Band minimum with Rashba spin–orbit coupling, in an oblique lattice with plane group p2

A spin-½ particle in the infinite plane has H = p² + p₁σy − p₂σx + V, where p₁ and p₂ are the components of −i∇ along ∇x and across it (on the side of ∇y), and

V = C₁ − 0.6 C₂
C₁ = cos x
C₂ = cos(2x − y)

The coordinates are the phases bᵢ·r of the cell's reciprocal basis, so ∇² = ∂x² + 0.5∂x∂y + 1.5∂y², with energies in units of ħ²b₁²/2m. Reciprocal vectors G = (h, j) have integer entries, and |G|² = h² + 0.5hj + 1.5j². Bound its least energy E₁ over all Bloch vectors. Γ is the point k = 0.

Bounds are rounded outwards (lower ones down, upper ones up), and squared distances are rounded up. Percentages come from the printed numbers.

Term by term, V ≥ v = −(1×1 + 0.6×1) = −1.6. First bound E₀, the least energy of p² + V, whose eigenfunction is positive and so fully symmetric.

function | t = p² | mean square
f₁ = 1 | 0 | 1
f₂ = cos x | 1 | 1/2
f₃ = cos(x − y) | 2 | 1/2
f₄ = cos 2x | 4 | 1/2
f₅ = cos(2x − y) | 4.5 | 1/2
f₆ = cos(3x − y) | 9 | 1/2

C₁f₁ = f₂
C₂f₁ = f₅
Vf₁ = f₂ − 0.6 f₅
C₁f₂ = (1/2) f₁ + (1/2) f₄
C₂f₂ = (1/2) f₃ + (1/2) f₆
Vf₂ = 0.5 f₁ − 0.3 f₃ + 0.5 f₄ − 0.3 f₆

Orthogonal to f₁ and f₂, p² + V ≥ t + v ≥ 1.5 − 1.6 = −0.1. So E = −0.454 is a lower bound if the Schur complement of p² + V − E on f₁ and f₂ is nonnegative. Each other function lowers that by at most the product of its couplings over t + v − E, which leaves [[a, b], [b, c]], with
a = 0.454 − 0.18/3.354 ≥ 0.4003
c = 0.727 − 0.045/0.854 − 0.125/2.854 − 0.045/7.854 ≥ 0.6247
b = 0.5
As a > 0 and ac ≥ b², E₀ ≥ −0.454. From above, f₁ + u f₂ has energy (u + 0.5 u²)/(1 + 0.5 u²), and u = −0.73 gives E₀ ≤ −0.366. More functions give −0.4259 ≤ E₀ ≤ −0.4258.

Without V the least energy is min [p² − |p|] = −0.25, so E₁ ≥ −1.850. Multiplying the minimizing spinor plane wave by that eigenfunction gives E₁ ≤ E₀ − 0.25 ≤ −0.675. Completing squares, H = (p₁ + 0.5σy)² + (p₂ − 0.5σx)² − 0.5 + V. A gauge field, even a matrix one, can't bring the kinetic energy below that of the spinor's modulus, so this diamagnetic inequality gives E₁ ≥ E₀ − 0.5 ≥ −0.926. Or give a share s of p² to the spin terms and the rest to V, and add the two parts' least energies. These rows include the best of s = 0.1, 0.2, …, 0.9:

s | spin part ≥ | lattice part ≥ | E₁ ≥
0.4 | −0.625 | −0.580 | −1.205
0.6 | −0.417 | −0.708 | −1.125
0.8 | −0.313 | −0.923 | −1.236

V's symmetries, with the spin turned to match, and time reversal leave 1/2 of the zone, a polygon with corners (3/23, −12/23), (−3/23, 12/23), (14/23, −10/23), (9/23, 10/23) and (9/23, −13/23). Keep 142 spinor waves, and use H ≥ p² − |p| − 1.6 on the rest, with |p| ≥ |G| − max |k|, in a Schur complement at energy 0.6, to get a lower matrix. Cut the domain into cells, and let μ be the lower matrix's least eigenvalue at k, which is at most the lowest band there. For any point c, μ − |k − c|² is concave in k, so its least value at the corners bounds the whole cell. With rounded entries, eight triangles give E₁ ≥ −0.884:

corners | μ there | c | squared distance to c | least difference
(0, 0), (−3/23, 12/23), (9/46, 5/23) | −0.668, −0.793, −0.790 | (−0.01, 0.34) | 0.172, 0.054, 0.053 | −0.847
(3/23, −12/23), (0, 0), (6/23, −1/23) | −0.793, −0.668, −0.709 | (0.18, −0.33) | 0.063, 0.167, 0.142 | −0.856
(3/23, −12/23), (14/23, −10/23), (6/23, −1/23) | −0.793, −0.807, −0.709 | (0.34, −0.39) | 0.084, 0.070, 0.173 | −0.882
(3/23, −12/23), (14/23, −10/23), (9/23, −13/23) | −0.793, −0.807, −0.807 | (0.38, −0.48) | 0.071, 0.061, 0.011 | −0.868
(9/46, 5/23), (−3/23, 12/23), (9/23, 10/23) | −0.790, −0.793, −0.807 | (0.14, 0.45) | 0.078, 0.072, 0.062 | −0.869
(6/23, −1/23), (0, 0), (9/23, 10/23) | −0.709, −0.668, −0.807 | (0.25, 0.28) | 0.156, 0.216, 0.067 | −0.884
(6/23, −1/23), (1/2, 0), (9/23, 10/23) | −0.709, −0.693, −0.807 | (0.34, 0.26) | 0.157, 0.107, 0.053 | −0.866
(6/23, −1/23), (14/23, −10/23), (1/2, 0) | −0.709, −0.807, −0.693 | (0.5, −0.31) | 0.132, 0.029, 0.145 | −0.841

Ritz's value at about (0.410, 0.346), found by the bisection below, gives E₁ ≤ −0.815922. The slack is the distance to the best upper bound, as a share of E₀ − E₁ ≈ 0.390. Now bisect the worst cell repeatedly, each half keeping its parent's bound if that is better. Here the corner values and distances aren't rounded.

method | E₁ ≥ | slack | time
diamagnetic | −0.926 | 28% | –
sharing, s = 0.6 | −1.125 | 79% | –
three triangles | −1.205 | 99.8% | 59 ms
eight triangles | −0.878 | 16% | 0.2 s
30 triangles | −0.8229 | 1.8% | 0.9 s
120 triangles | −0.815942 | 0.0051% | 3.6 s

So −0.815942 ≤ E₁ ≤ −0.815922. At Γ the band is at least −0.668, so the minimum isn't there. The spin terms gain between 1.56 and 1.57 times what they do without V. At other couplings:

spin–orbit terms times | E₀ − E₁ | without V | a near-best k
0.5 | [0.103, 0.104] | 0.063 | (−0.04, 0.20)
1 | [0.390, 0.391] | 0.250 | (0.41, 0.35)
1.5 | [0.792, 0.793] | 0.563 | (0.39, −0.45)